Order of two Bloch levels at Γ in a hexagonal lattice with space group P6₃/m

A particle in the infinite continuum has H = −∇² + V, with

V = −0.4 C₁ − 0.3 C₂
C₁ = [sin x − sin y − sin(x − y)] sin z
C₂ = [sin(2x − y) − sin(x − 2y) − sin(x + y)] sin z

The coordinates are the phases bᵢ·r of the cell's reciprocal basis, so ∇² = ∂x² + ∂x∂y + ∂y² + 1.5∂z², with energies in units of ħ²b₁²/2m. Reciprocal vectors G = (h, j, l) have integer entries, and |G|² = h² + hj + j² + 1.5l².

At Bloch vector k = (0, 0, 0), sector A is even under (x, y, z) → (−x, −y, z + π) and (x − y, x, −z). Sector B is even under (−x + y, −x, −z + π), and odd under (−x, −y, −z). Bound their lowest levels, E_A and E_B, and Δ = E_B − E_A.

Bounds are rounded outwards (lower ones down, upper ones up), and each term in a sum's upper bound is rounded up. Percentages and bounds on Δ come from the printed numbers.

Term by term V ≥ −(0.4×3 + 0.3×3) = −2.1, and subdividing the cell proves V ≥ v = −1.04.

Sector A has symmetrized waves of kinetic energy 0, 1, 2.5, …, of which three are needed.

function | kinetic energy t | mean square
f₁ = 1 | 0 | 1
f₂ = [sin x − sin y − sin(x − y)] sin z | 2.5 | 3/4
f₃ = [sin(2x − y) − sin(x − 2y) − sin(x + y)] sin z | 4.5 | 3/4

C₁f₁ = f₂
C₂f₁ = f₃
Vf₁ = −0.4 f₂ − 0.3 f₃

So f₁ has energy θ = 0, and squared couplings (after normalization) w₂ = 0.4²×(3/4) = 0.12 and w₃ = 0.3²×(3/4) = 0.0675. W = V − v is nonnegative with mean 1.04 in f₁, so Cauchy–Schwarz gives W ≥ |Wf₁⟩⟨Wf₁|/⟨f₁, Wf₁⟩ (Aronszajn). This rank-one term lifts the lowest level of −∇² + v from −1.04 to at least E, for any E between that and the next level, −0.04, at which Σ w/(t + v − E) ≤ 1.04²/(E + 1.04) − 1.04. At E = −0.089 the left side is 0.12/1.549 + 0.0675/3.549 ≤ 0.0775 + 0.0191 = 0.0966 and the right is at least 0.0973, so E_A ≥ −0.089. V averages 0 in f₂, so f₁ + u f₂ has energy (−0.6 u + 1.875 u²)/(1 + 0.75 u²), and u = 0.16 gives E_A ≤ −0.047.

Sector B starts at t = 1, 1.5, 2.5, …, of which seven are needed.

function | t | mean square
g₁ = sin x − sin y − sin(x − y) | 1 | 3/2
g₂ = sin z | 1.5 | 1/2
g₃ = [cos x + cos y + cos(x − y)] sin z | 2.5 | 3/4
g₄ = [cos(2x − y) + cos(x − 2y) + cos(x + y)] sin z | 4.5 | 3/4
g₅ = [cos 2x + cos 2y + cos(2x − 2y)] sin z | 5.5 | 3/4
g₆ = [cos(3x − y) + cos(2x − 3y) + cos(x + 2y)] sin z | 8.5 | 3/4
g₇ = [cos(3x − 2y) + cos(2x + y) + cos(x − 3y)] sin z | 8.5 | 3/4

C₁g₁ = (3/2) g₂ − g₃ + g₄ − (1/2) g₅
C₂g₁ = −(1/2) g₆ + (1/2) g₇
Vg₁ = −0.6 g₂ + 0.4 g₃ − 0.4 g₄ + 0.2 g₅ + 0.15 g₆ − 0.15 g₇

Here θ = 1, and w₂ = 0.6²/3 = 0.12, w₃ = 0.4²/2 = 0.08, w₄ = 0.4²/2 = 0.08, w₅ = 0.2²/2 = 0.02, w₆ = 0.15²/2 = 0.01125 and w₇ = 0.15²/2 = 0.01125. Now W has mean 1.04, and E = 0.37 lies between −0.04 and 0.46. The sum is 0.12/0.09 + 0.08/1.09 + 0.08/3.09 + 0.02/4.09 + 0.0225/7.09 ≤ 1.334 + 0.074 + 0.026 + 0.005 + 0.004 = 1.443, against 1.04²/0.41 − 1.04 ≥ 1.598, so E_B ≥ 0.37. V averages 0 in g₂, so g₁ + u g₂ has energy (1 − 0.4 u + 0.5 u²)/(1 + (1/3) u²), and u = 0.89 gives E_B ≤ 0.83.

So far 0.417 ≤ Δ ≤ 0.919, which already puts A lower. Now let P project on a sector's n functions of least kinetic energy, listed above or not. Ritz's upper bound ignores the rest. Schur's lower bound keeps the couplings to them, but lowers V to −1.04 among them. Aronszajn's lowers W = V + 1.04 ≥ 0 to WP(PWP)⁻¹PW, and also bounds the second level, which Temple's inequality needs.

sector | n | Ritz (upper) | Schur | Aronszajn | Temple | (upper − best lower)/splitting | time
A | 1 | 0.000 | −0.097 | −0.089 | no bound | 11% | 5 ms
A | 3 | −0.048 | −0.069 | −0.069 | −0.121 | 2.6% | 5 ms
A | 7 | −0.06337 | −0.06422 | −0.06418 | −0.06849 | 0.099% | 5 ms
A | 16 | −0.064041 | −0.064096 | −0.064096 | −0.064702 | 0.0067% | 5 ms
A | 36 | −0.06409168 | −0.06409176 | −0.06409176 | −0.06409314 | 9.8×10⁻⁶% | 9 ms
B | 1 | 1.00 | 0.26 | 0.37 | −88.05 | 77% | 6 ms
B | 3 | 0.786 | 0.739 | 0.743 | 0.603 | 5.3% | 7 ms
B | 7 | 0.7604 | 0.7520 | 0.7523 | 0.7018 | 0.99% | 5 ms
B | 16 | 0.753223 | 0.753156 | 0.753157 | 0.752305 | 0.0081% | 6 ms
B | 36 | 0.7531631 | 0.7531617 | 0.7531617 | 0.7531337 | 0.00017% | 8 ms

Hence 0.81725338 ≤ Δ ≤ 0.81725486, and A is lower. Among all the levels at this k (uncertified), E_A is band 1 and E_B is band 2.

First-order perturbation theory gives Δ = 1. Second order gives 0 − 0.12/2.5 − 0.0675/4.5 ≈ −0.0630 for A, which is provably too high, by about 0.13% of |Δ|. For B it gives 1 − 0.12/0.5 − 0.08/1.5 − 0.08/3.5 − 0.02/4.5 − 0.0225/7.5 ≈ 0.6764, which is provably too low, by about 9.4% of |Δ|.

Against E_B ≈ 0.75316, at n = 7 the Ritz value, 0.76035, is 0.00719 too high and the Schur bound, 0.75206, is 0.00110 too low. The omitted part of the state has mean kinetic energy 7.7 and mean potential −0.2 (uncertified), where the bound assumes −1.04. Giving every omitted function the least of their kinetic energies, 7, makes the Schur bound 0.75084, which multiplies its error by 2.1. Using the floor −2.1 instead makes the Schur bound 0.75020, which multiplies its error by 2.7.